The third gap of the optical superlattice 5 cos 4x − 4 cos 6x − 2 cos 8x

An atom on the infinite line has H = −d²/dx² + V with V = 5 cos 4x − 4 cos 6x − 2 cos 8x, of period π, in recoil units. Bound the gap between bands 3 and 4.

Bounds are rounded outwards (lower ones down, upper ones up). Percentages, and bounds on the gap for this V, come from the printed numbers.

V is even, so by Floquet theory gap n lies between the levels aₙ and bₙ that grow out of cos nx and sin nx. Here they are a₃ and b₃, of antiperiod π. Subdividing the period proves V ≥ v = −8.26, against −11 from the amplitudes alone.

a₃ is the second level among cos x, cos 3x, cos 5x, …, where
V cos x = 2.5 cos 3x + 0.5 cos 5x − 3 cos 7x − cos 9x
V cos 3x = 2.5 cos x − 2 cos 3x − cos 5x + 2.5 cos 7x − 2 cos 9x − cos 11x
V cos 5x = 0.5 cos x − cos 3x + 2.5 cos 9x − 2 cos 11x − cos 13x
Twice the mean of f(H − E)g, for f and g up to cos 5x, is the matrix

  [1 − E, 2.5, 0.5]
  [2.5, 7 − E, −1]
  [0.5, −1, 25 − E]

At E = 7.88 its pivots in Gaussian elimination (exact in sign) are −6.88, 0.0284 and −6.40. As two are negative, min–max gives a₃ < 7.88. On the omitted waves H − E ≥ q² + v − E, where q ≥ 7 is the wave number. So the Schur complement is at least the matrix minus Σ uuᵀ/(q² + v − E), with u each wave's column of couplings. For the lower bound take E = 7.74:

omitted | u | denominator
cos 7x | (−3, 2.5, 0) | 49 − 8.26 − 7.74 = 33
cos 9x | (−1, −2, 2.5) | 81 − 8.26 − 7.74 = 65
cos 11x | (0, −1, −2) | 121 − 8.26 − 7.74 = 105
cos 13x | (0, 0, −1) | 169 − 8.26 − 7.74 = 153

The entries that change are
(1, 1): −6.74 − 9/33 − 1/65 ≈ −7.028112
(1, 2): 2.5 + 7.5/33 − 2/65 ≈ 2.696503
(1, 3): 0.5 + 2.5/65 ≈ 0.538462
(2, 2): −0.74 − 6.25/33 − 4/65 − 1/105 ≈ −1.000456
(2, 3): −1 + 5/65 − 2/105 ≈ −0.942125
(3, 3): 17.26 − 6.25/65 − 4/105 − 1/153 ≈ 17.119215

The pivots become −7.03, 0.0341 and 1.31. As only one is negative, a₃ ≥ 7.74.

b₃ is the second level among sin x, sin 3x, sin 5x, …, where
V sin x = −2.5 sin 3x + 4.5 sin 5x − sin 7x − sin 9x
V sin 3x = −2.5 sin x + 2 sin 3x + sin 5x + 2.5 sin 7x − 2 sin 9x − sin 11x
V sin 5x = 4.5 sin x + sin 3x + 2.5 sin 9x − 2 sin 11x − sin 13x
Up to sin 5x the matrix is

  [1 − E, −2.5, 4.5]
  [−2.5, 11 − E, 1]
  [4.5, 1, 25 − E]

At E = 11.59 its pivots are −10.6, 0.000179 and −6.33. As two are negative, b₃ < 11.59. For the lower bound take E = 11.29:

omitted | u | denominator
sin 7x | (−1, 2.5, 0) | 49 − 8.26 − 11.29 = 29.45
sin 9x | (−1, −2, 2.5) | 81 − 8.26 − 11.29 = 61.45
sin 11x | (0, −1, −2) | 121 − 8.26 − 11.29 = 101.45
sin 13x | (0, 0, −1) | 169 − 8.26 − 11.29 = 149.45

The entries that change are
(1, 1): −10.29 − 1/29.45 − 1/61.45 ≈ −10.34023
(1, 2): −2.5 + 2.5/29.45 − 2/61.45 ≈ −2.44766
(1, 3): 4.5 + 2.5/61.45 ≈ 4.54068
(2, 2): −0.29 − 6.25/29.45 − 4/61.45 − 1/101.45 ≈ −0.57717
(2, 3): 1 + 5/61.45 − 2/101.45 ≈ 1.06165
(3, 3): 13.71 − 6.25/61.45 − 4/101.45 − 1/149.45 ≈ 13.56217

The pivots become −10.3, 0.00222 and 15.5. As only one is negative, b₃ ≥ 11.29.

So 3.41 ≤ b₃ − a₃ ≤ 3.85. With other numbers of waves in each sector:

waves | a₃ | b₃ | uncertainty/gap | time
2 | [7.70, 7.91] | [11.29, 11.60] | 14% | 2 ms
3 | [7.74, 7.88] | [11.29, 11.59] | 12% | 2 ms
4 | [7.750, 7.831] | [11.340, 11.402] | 4.0% | 5 ms
5 | [7.757, 7.770] | [11.346, 11.360] | 0.75% | 5 ms
6 | [7.758808, 7.758876] | [11.34712, 11.34743] | 0.011% | 2 ms
7 | [7.7588112, 7.7588206] | [11.347142, 11.347164] | 0.00088% | 2 ms

The gap therefore lies in [3.5883214, 3.5883528].

Perturbatively, a₃ − b₃ is about twice the amplitude for scattering from wave number −3 to 3. Keeping only forward steps:
−3 → 3: −2
Twice that is about −4.00, which is 1.11 times the true value.

Changing one amplitude:

amplitude of cos 8x | a₃ − b₃
2 | [−3.36, −3.35]
0 | [−3.48, −3.47]
−1 | [−3.53, −3.52]
−2 | [−3.59, −3.58]
−4 | [−3.71, −3.70]
−6 | [−3.83, −3.82]